Testing ten moments of two boson modes

The a are boson annihilation operators. Does any state have these means?
  (a) ⟨a₁⟩ = −0.18, ⟨a₂⟩ = 0.98, ⟨a₁a₂⟩ = 0.34, ⟨a₁†a₁⟩ = 0.3, ⟨a₂†a₂⟩ = 0.56, ⟨a₁†a₁²⟩ = −0.5, ⟨a₁†a₁a₂⟩ = −0.1, ⟨a₁†²a₁²⟩ = 0.86, ⟨a₁†a₁²a₂⟩ = 0, ⟨a₁†a₂†a₁a₂⟩ = 0.44
  (b) ⟨a₁⟩ = −0.1, ⟨a₂⟩ = 0.2, ⟨a₁a₂⟩ = −0.45, ⟨a₁†a₁⟩ = 0.05, ⟨a₂†a₂⟩ = 0.15, ⟨a₁†a₁²⟩ = −0.1, ⟨a₁†a₁a₂⟩ = 0.1, ⟨a₁†²a₁²⟩ = 0.4, ⟨a₁†a₁²a₂⟩ = −0.1, ⟨a₁†a₂†a₁a₂⟩ = 0.25
  (c) ⟨a₁⟩ = −0.6, ⟨a₂⟩ = 0.1, ⟨a₁a₂⟩ = −0.1, ⟨a₁†a₁⟩ = 0.3, ⟨a₂†a₂⟩ = 0.3, ⟨a₁†a₁²⟩ = −0.6, ⟨a₁†a₁a₂⟩ = 0.4, ⟨a₁†²a₁²⟩ = 0.3, ⟨a₁†a₁²a₂⟩ = 0, ⟨a₁†a₂†a₁a₂⟩ = 0
  (d) ⟨a₁⟩ = −0.4, ⟨a₂⟩ = 0.1, ⟨a₁a₂⟩ = −0.4, ⟨a₁†a₁⟩ = 0.3, ⟨a₂†a₂⟩ = 0.9, ⟨a₁†a₁²⟩ = −1.2, ⟨a₁†a₁a₂⟩ = −0.1, ⟨a₁†²a₁²⟩ = 0.2, ⟨a₁†a₁²a₂⟩ = 0.2, ⟨a₁†a₂†a₁a₂⟩ = 0

(a) For A = x₁·a₁† + x₂·a₁†² + x₃·a₁†a₂ with real x, every state has ⟨A†A⟩ = xᵀMx ≥ 0. Here Mᵢⱼ is the real part of ⟨Oᵢ†Oⱼ⟩, for the operators O in A. The given means are real, so the adjoint of each operator has the same mean:
  M₁₁ = 1 + ⟨a₁†a₁⟩; M₁₂ = 2⟨a₁⟩ + ⟨a₁†a₁²⟩; M₁₃ = ⟨a₂⟩ + ⟨a₁†a₁a₂⟩
  M₂₂ = 2 + 4⟨a₁†a₁⟩ + ⟨a₁†²a₁²⟩; M₂₃ = 2⟨a₁a₂⟩ + ⟨a₁†a₁²a₂⟩
  M₃₃ = ⟨a₂†a₂⟩ + ⟨a₁†a₂†a₁a₂⟩
With the given numbers, M = [[1.3, −0.86, 0.88], [−0.86, 4.06, 0.68], [0.88, 0.68, 1]]. No principal 2 × 2 minor is negative. Completing squares,
  50xᵀMx = (2/25)(22x₁ + 17x₂ + 25x₃)² + (1/16425)(657x₁ − 1823x₂)² − (14752/657)x₂².

The squared forms are independent, so a negative coefficient makes xᵀMx negative for some x, and no state has these means. For example, A = 3a₁† − 3a₁†a₂ + a₁†² demands 11 + 12⟨a₁⟩ − 18⟨a₂⟩ − 12⟨a₁a₂⟩ + 13⟨a₁†a₁⟩ + 9⟨a₂†a₂⟩ − 18⟨a₁†a₁a₂⟩ + 6⟨a₁†a₁²⟩ + 9⟨a₁†a₂†a₁a₂⟩ − 6⟨a₁†a₁²a₂⟩ + ⟨a₁†²a₁²⟩ ≥ 0, but 11 + 12·(−0.18) − 18·0.98 − 12·0.34 + 13·0.3 + 9·0.56 − 18·(−0.1) + 6·(−0.5) + 9·0.44 + 0.86 = −0.32.

(b) With the given numbers, M = [[1.05, −0.3, 0.3], [−0.3, 2.6, −1], [0.3, −1, 0.4]]. Completing squares,
  20xᵀMx = (1/2)(3x₁ − 10x₂ + 4x₃)² + (1/2)(9x₁ + 2x₂)² − 24x₁².

No state has these means: A = a₁† − 5a₁†a₂ − 2a₁†² demands 9 − 8⟨a₁⟩ − 10⟨a₂⟩ + 40⟨a₁a₂⟩ + 17⟨a₁†a₁⟩ + 25⟨a₂†a₂⟩ − 10⟨a₁†a₁a₂⟩ − 4⟨a₁†a₁²⟩ + 25⟨a₁†a₂†a₁a₂⟩ + 20⟨a₁†a₁²a₂⟩ + 4⟨a₁†²a₁²⟩ ≥ 0, but 9 − 8·(−0.1) − 10·0.2 + 40·(−0.45) + 17·0.05 + 25·0.15 − 10·0.1 − 4·(−0.1) + 25·0.25 + 20·(−0.1) + 4·0.4 = −0.35.

(c) With the given numbers, M = [[1.3, −1.8, 0.5], [−1.8, 3.5, −0.2], [0.5, −0.2, 0.3]]. Completing squares,
  10xᵀMx = (1/3)(5x₁ − 2x₂ + 3x₃)² + (2/21)(7x₁ − 22x₂)² − (87/7)x₂².

No state has these means: A = 2a₁† − 2a₁†a₂ + a₁†² demands 6 + 8⟨a₁⟩ − 8⟨a₂⟩ − 8⟨a₁a₂⟩ + 8⟨a₁†a₁⟩ + 4⟨a₂†a₂⟩ − 8⟨a₁†a₁a₂⟩ + 4⟨a₁†a₁²⟩ + 4⟨a₁†a₂†a₁a₂⟩ − 4⟨a₁†a₁²a₂⟩ + ⟨a₁†²a₁²⟩ ≥ 0, but 6 + 8·(−0.6) − 8·0.1 − 8·(−0.1) + 8·0.3 + 4·0.3 − 8·0.4 + 4·(−0.6) + 0.3 = −0.5.

(d) With the given numbers, M = [[1.3, −2, 0], [−2, 3.4, −0.6], [0, −0.6, 0.9]]. Completing squares,
  10xᵀMx = (−2x₂ + 3x₃)² + (10/3)(−2x₁ + 3x₂)² − (1/3)x₁².

No state has these means: A = 3a₁† + a₁†a₂ + 2a₁†² demands 17 + 24⟨a₁⟩ + 6⟨a₂⟩ + 8⟨a₁a₂⟩ + 25⟨a₁†a₁⟩ + ⟨a₂†a₂⟩ + 6⟨a₁†a₁a₂⟩ + 12⟨a₁†a₁²⟩ + ⟨a₁†a₂†a₁a₂⟩ + 4⟨a₁†a₁²a₂⟩ + 4⟨a₁†²a₁²⟩ ≥ 0, but 17 + 24·(−0.4) + 6·0.1 + 8·(−0.4) + 25·0.3 + 0.9 + 6·(−0.1) + 12·(−1.2) + 4·0.2 + 4·0.2 = −0.2.